How many s, p and d electrons does Cr¹⁸⁺ have?

Cr¹⁸⁺ (carbon-like chromium) has 6 electrons and a fixed nucleus, with H = Σᵢ(−½∇ᵢ² − 24/rᵢ) + W (continuum, nonrelativistic, atomic units), where W sums 1/rᵢⱼ over 15 pairs. Let n count the electrons with orbital angular momentum l. Bound ⟨n⟩ in an exact ground state, of energy E.

Bounds are rounded outwards (lower ones down, upper ones up). The gap and percentages come from the printed numbers.

The Hartree–Fock determinant 1s² 2s² 2p² ³P gives E ≤ −788.8. So for any number t, a lower bound L on H + tn gives, in the ground state, t⟨n⟩ ≥ L − E ≥ L + 788.8. Smearing the 6 electrons to Gaussians of width s lowers their repulsion, and their difference from a screening charge (charges q shaped like exp(−r²/a²)) has a positive Coulomb energy. Dropping that square gives Onsager's inequality W ≥ Σᵢu(rᵢ) − D, with u(r) = maxₛ[Σq erf(r/√(a² + s²))/r − 1/(√(2π)s)] and D = ΣΣqq′/√(π(a² + a′²)). That leaves independent electrons, whose lowest levels we add up. At t = 0, (q, a) = (1.52, 0.064), (2, 0.16), (2.47, 0.31) gives D ≤ 81.50 (the unrounded sum of self-energies near 14.4, 9.97, 7.85 and cross terms near 19.9, 13.4, 16.0). At a few radii, with one term for each Gaussian and the smeared electron's self-energy last, adding the terms as rounded:

r | best s | u(r) | screened charge 24 − ru
0.05 | 0.054 | 18.3 + 13.0 + 8.8 − 7.4 = 32.7 | 22.4
0.1 | 0.073 | 13.0 + 11.6 + 8.5 − 5.5 = 27.6 | 21.2
0.2 | 0.12 | 7.3 + 8.4 + 7.5 − 3.3 = 19.9 | 20.0
0.5 | 0.28 | 3.00 + 3.89 + 4.49 − 1.42 = 9.96 | 19.0

Lower bounds on the filled levels of −½∇² − 24/r + u are 1s² −256.74, 2s² −54.05, 2p² −52.00, so E ≥ −725.58 − 81.50 ≥ −807.1. That gap, 18.3 or 2.3% of the upper bound's size, gets divided by t, so t can't be small, while a large t distorts the atom.

The term tn shifts every level of one l by t, so t > 0 bounds the count from below and t < 0 from above. Each time the screening is refitted and the levels are refilled. An l that the determinant leaves empty is only lowered. The table has the best t of a round series, and, if that gives information, a smaller and a larger one.

l | t | L | count
s | 100 | −602.9 | ≥ 1.85
s | 200 | −402.9 | ≥ 1.92
s | 500 | −386.8 | ≥ 0.80
s | −15 | −867.1 | ≤ 5.22
s | −30 | −927.2 | ≤ 4.62
s | −70 | −1165.0 | ≤ 5.38
p | 15 | −777.1 | ≥ 0.78
p | 30 | −747.2 | ≥ 1.38
p | 70 | −745.0 | ≥ 0.62
p | −100 | −1202.9 | ≤ 4.15
p | −200 | −1602.9 | ≤ 4.08
p | −500 | −3386.8 | ≤ 5.20
d | −15 | −807.1 | ≤ 1.22
d | −30 | −807.2 | ≤ 0.62
d | −70 | −951.2 | ≤ 2.32

With the s levels raised by 200, (q, a) = (1.37, 0.064), (2.15, 0.14), (2.47, 0.29) gives D ≤ 86.33 and, per electron, the lower bounds 1s² −55.44, 2p⁴ −51.41, so H + tn ≥ −316.52 − 86.33 ≥ −402.9. Compared with t = 0, the filling has 2 more in 2p, with 2 fewer in 2s. Hence the s count is ≥ (−402.9 + 788.8)/200 ≥ 1.92.

With the s levels lowered by 30, (q, a) = (1.51, 0.064), (1.97, 0.16), (2.46, 0.32) gives D ≤ 79.05 and, per electron, the lower bounds 1s² −287.33, 2s² −84.36, 2p² −52.35, so H + tn ≥ −848.08 − 79.05 ≥ −927.2. The filling is that of t = 0. Hence the s count is ≤ (−927.2 + 788.8)/(−30) ≤ 4.62.

With the p levels lowered by 200, (q, a) = (1.37, 0.064), (2.15, 0.14), (2.47, 0.29) gives D ≤ 86.33 and, per electron, the lower bounds 1s² −255.44, 2p⁴ −251.41, so H + tn ≥ −1516.52 − 86.33 ≥ −1602.9. Compared with t = 0, the filling has 2 more in 2p, with 2 fewer in 2s. Hence the p count is ≤ (−1602.9 + 788.8)/(−200) ≤ 4.08.

Taking the best rows, and that each count lies between 0 and 6:

l | determinant | certified
s | 2 + 2 | 1.92 to 4.62
p | 2 | 1.38 to 4.08
d | 0 | 0.00 to 0.62

The lower bounds account for 3.30 of the 6 electrons, or 55%. The table shows a positive mean count for s and p, and leaves that open for d.